A wire with eight sharp bends

A hard-walled strip of width 1 has mitred corners. Its centre line comes from infinity, turns 90° left at A, runs 2, turns 60° right at B, runs 4.5, turns 150° left at C, runs 3.5, turns 135° right at D, runs 2, turns 90° left at E, runs 2, turns 45° right at F, runs 1, turns 90° right at G, runs 3, turns 60° left at H, and goes on for ever. Bound the eigenvalues λₙ of −∇² below the continuum's edge π².

Bounds are rounded outwards (lower ones down, upper ones up), and the sector's radius is rounded down. Gaps and binding energies come from the printed numbers.

A 30° sector of radius 3.863 fits into the outer corner at C, out to the inner corner. The first zero of J₆ is below 9.937, so λ₁ ≤ (9.937/3.863)² ≤ 6.618, which is already below the edge.

Let the two leads start 1/4 beyond the first and last inner corners. Cut each lead off. A hard wall at the cut raises the levels. A Robin wall with the coefficient κ = √(t − ε), where t is that lead's threshold, can only lower any level that lies below the energy ε. With ε at the edge, finite elements (Lehmann–Goerisch from below, Ritz from above) bracket the count:

lead kept, in widths | Robin levels ≥ | hard levels ≤ | count | time
0 | 5.782, 6.986, 8.701, 9.002, 9.565, 9.838, 10.01 | 5.784, 6.990, 9.024, 9.682, 9.780, 10.38 | 5 to 6 | 1.1 s
1/2 | 5.782, 6.986, 8.948, 9.010, 9.632, 9.841, 10.00 | 5.784, 6.990, 9.020, 9.369, 9.769, 10.16 | 5 to 6 | 1.2 s
3/2 | 5.782, 6.987, 9.014, 9.086, 9.683, 9.846, 9.997 | 5.784, 6.990, 9.017, 9.159, 9.748, 10.04 | 5 to 6 | 1.3 s

Putting ε at each level gives the lower bounds below, and trial tails that decay at the rate κ give the upper ones. Binding is the edge minus the upper bound.

n | κ | lower | upper | binding/edge | gap/binding
1 | 2.021 | 5.78270 | 5.78296 | 41.4% | 0.0064%
2 | 1.697 | 6.98837 | 6.98874 | 29.2% | 0.013%
3 | 0.924 | 9.01541 | 9.01556 | 8.65% | 0.018%
4 | 0.865 | 9.1178 | 9.1208 | 7.59% | 0.40%
5 | 0.3907 | 9.71662 | 9.71681 | 1.55% | 0.12%
6 | 0.09505 | 9.86033 | 9.86050 | 0.092% | 1.9%

So exactly six levels lie below the edge, and the hard walls miss one. By the same method, a lone bend has its lowest level in [9.8208, 9.8210] at 45°, [9.7195, 9.7199] at 60°, [9.1690, 9.1702] at 90°, [6.9769, 6.9784] at 135° and [5.8233, 5.8309] at 150°. So by the upper bounds λ₁ binds 1.01 times as strongly as the sharpest bend alone. The table gives the trial probabilities (uncertified).

n | AB | BC | CD | DE | EF | FG | GH | both ends
1 | <0.1% | 46.8% | 51.2% | 2.0% | <0.1% | <0.1% | <0.1% | <0.1%
2 | <0.1% | 4.1% | 43.9% | 49.5% | 2.5% | <0.1% | <0.1% | <0.1%
3 | <0.1% | <0.1% | 0.7% | 2.0% | 19.6% | 36.3% | 40.7% | 0.7%
4 | 49.8% | 5.7% | <0.1% | <0.1% | <0.1% | <0.1% | <0.1% | 44.5%
5 | <0.1% | 0.6% | 4.6% | 15.6% | 30.3% | 0.6% | 23.1% | 25.2%
6 | <0.1% | 0.8% | 2.7% | 8.9% | 13.6% | 3.4% | 9.8% | 60.8%